Free energy of the spin-½ XXZ model on the square lattice at T = 8

The infinite square lattice has a site at each integer (x,y). Bonds join sites that differ by (1,0) or (0,1). Each site has Pauli matrices X, Y, Z, and H is the sum of −XᵢXⱼ − YᵢYⱼ − 4 ZᵢZⱼ over bonds. Bound f = −T ln tr e^(−H/T) per site.

Bounds are rounded outwards (lower ones down, upper ones up). Gaps and their scale Δ come from the printed numbers, and Δ is rounded up.

Cover the lattice with copies of a tile of N sites. The product of their Gibbs states gives Nf ≤ −T ln tr e^(−H_tile/T) + ⟨cut bonds⟩ (Gibbs–Bogoliubov). For a lower bound, put bonds related by H's symmetries in one class, and divide each coupling in the tile by the share of its class that the tiles keep. H is then the mean of that tiling's symmetric images, and as f is concave in H, Nf is at least the scaled tile's free energy.

The tile 1 = (0,0), 2 = (0,1), repeated by (1,0) and (0,2), has these levels, with Sᶻ = ΣZᵢ/2.
Sᶻ = 0: on ↑↓, ↓↑, [4, −2; −2, 4] gives 2, 6
Sᶻ = ±1: −4
The trace is 2e^(1/2) + e^(−1/4) + e^(−3/4) ≈ 4.5486, and the cut bonds average zero, so f ≤ −6.0592. Scaling 1–2 by 4 makes the trace 2e^(2) + e^(−1) + e^(−3) ≈ 15.1958, so f ≥ −10.8841.

The tile 1 = (0,−1), 2 = (0,0), 3 = (0,1), repeated by (1,0) and (0,3), has these levels.
Sᶻ = ±1/2: on ↑↑↓, ↑↓↑, ↓↑↑, [0, −2, 0; −2, 8, −2; 0, −2, 0] gives 4 − 2√6, 0, 4 + 2√6
Sᶻ = ±3/2: −8
The trace is 2e^(1) + 2e^(0.1124) + 2 + 2e^(−1.1124) ≈ 10.332, so f ≤ −6.2273. Scaling 1–2, 2–3 by 3 makes the trace 2e^(3) + 2e^(0.3371) + 2 + 2e^(−3.34) ≈ 45.044, so f ≥ −10.1538.

The tile 1 = (0,−1), 2 = (1,−1), 3 = (0,0), 4 = (1,0), repeated by (2,0) and (0,2), has these levels.
Sᶻ = 0: on ↑↑↓↓, ↑↓↑↓, ↑↓↓↑, ↓↑↑↓, ↓↑↓↑, ↓↓↑↑, [0, 0, −2, −2, 0, 0; 0, 0, −2, −2, 0, 0; −2, −2, 16, 0, −2, −2; −2, −2, 0, 16, −2, −2; 0, 0, −2, −2, 0, 0; 0, 0, −2, −2, 0, 0] gives 8 − 4√6, 0 (×3), 16, 8 + 4√6
Sᶻ = ±1: on ↑↑↑↓, ↑↑↓↑, ↑↓↑↑, ↓↑↑↑, [0, −2, −2, 0; −2, 0, 0, −2; −2, 0, 0, −2; 0, −2, −2, 0] gives −4, 0 (×2), 4
Sᶻ = ±2: −16
The trace is 2e^(2) + 2e^(1/2) + e^(0.2247) + 7 + 2e^(−1/2) + e^(−2) + e^(−2.225) ≈ 27.784, so f ≤ −6.6489. Scaling 1–2, 1–3, 2–4, 3–4 by 2 makes the trace 2e^(4) + 2e^(1) + e^(0.45) + 7 + 2e^(−1) + e^(−4) + e^(−4.45) ≈ 123.97, so f ≥ −9.6401.

These are the bounds from the most compact tiles found, with times that leave out that search.
N | bonds kept | f ≥ | f ≤ | time
2 | 1 of 4 | −10.8841 | −6.0592 | 0.01 s
3 | 2 of 6 | −10.1538 | −6.2273 | <0.01 s
4 | 4 of 8 | −9.6401 | −6.6489 | 0.01 s
6 | 7 of 12 | −9.2751 | −6.8510 | 0.02 s
8 | 10 of 16 | −9.1040 | −6.9532 | 0.03 s
9 | 12 of 18 | −9.0025 | −7.0720 | 0.07 s
11 | 15 of 22 | −8.9327 | −7.1066 | 0.5 s
12 | 17 of 24 | −8.8711 | −7.1853 | 3 s

Now order the sites by y, then x. Give each a shield, a few earlier sites, and let h be its bonds to earlier sites. By strong subadditivity, f is at least the mean over sites of ⟨h⟩ − T[S(site and shield) − S(shield)]. Each term alone is at least −T ln λmax(R), where R is e^(−h/T) traced over the site.
(0,0) has the earlier neighbours (−1,0), (0,−1), and R has eigenvalues 2.000, 2.093, 3.120 (×2). Its shield then grows by (1,−1), (2,−1), (3,−1), (−2,0).
So −8 ln(3.120) gives f ≥ −9.11. The Markov entropy decomposition instead minimizes that mean over density matrices that agree wherever their images under H's symmetries overlap, with shields grown to k sites. Its gap to the best tiling's f ≤ −7.1853 is given relative to Δ = 2.77, the most that the best lower bound lets f lie below −T ln 2.
k | unknown averages | f ≥ | gap/Δ | time
2 | 4 | −9.0361 | 67% | 0.09 s
3 | 15 | −8.5299 | 49% | 0.1 s
4 | 61 | −8.3899 | 43% | 0.2 s
5 | 252 | −8.3746 | 43% | 1 s
6 | 827 | −8.3127 | 41% | 15 s

These are some uncertified averages in the density matrices that attain those bounds, with a dash where none of them holds the sites.
average | k = 2 | k = 3 | k = 6
⟨XX⟩ on (0,0), (1,0) | 0.013 | 0.017 | 0.019
⟨ZZ⟩ on (0,0), (1,0) | 0.756 | 0.771 | 0.804
⟨ZZ⟩ on (0,0), (1,−1) | 0.996 | 0.771 | 0.769
⟨ZZ⟩ on (−1,0), (1,−1) | – | 0.989 | 0.761

For comparison, the high-temperature series −T ln 2 − 18T⁻¹ + 8T⁻² − 149T⁻³ is no bound. It is set beside the bounds on f here.
T | k = 5 ≥ | tiles ≤ | series
32 | −22.744 | −22.575 | −22.740
16 | −12.271 | −11.882 | −12.220
8 | −8.375 | −7.185 | −7.961
4 | −8.003 | −5.947 | −9.101
2 | −8.001 | −5.782 | −27.011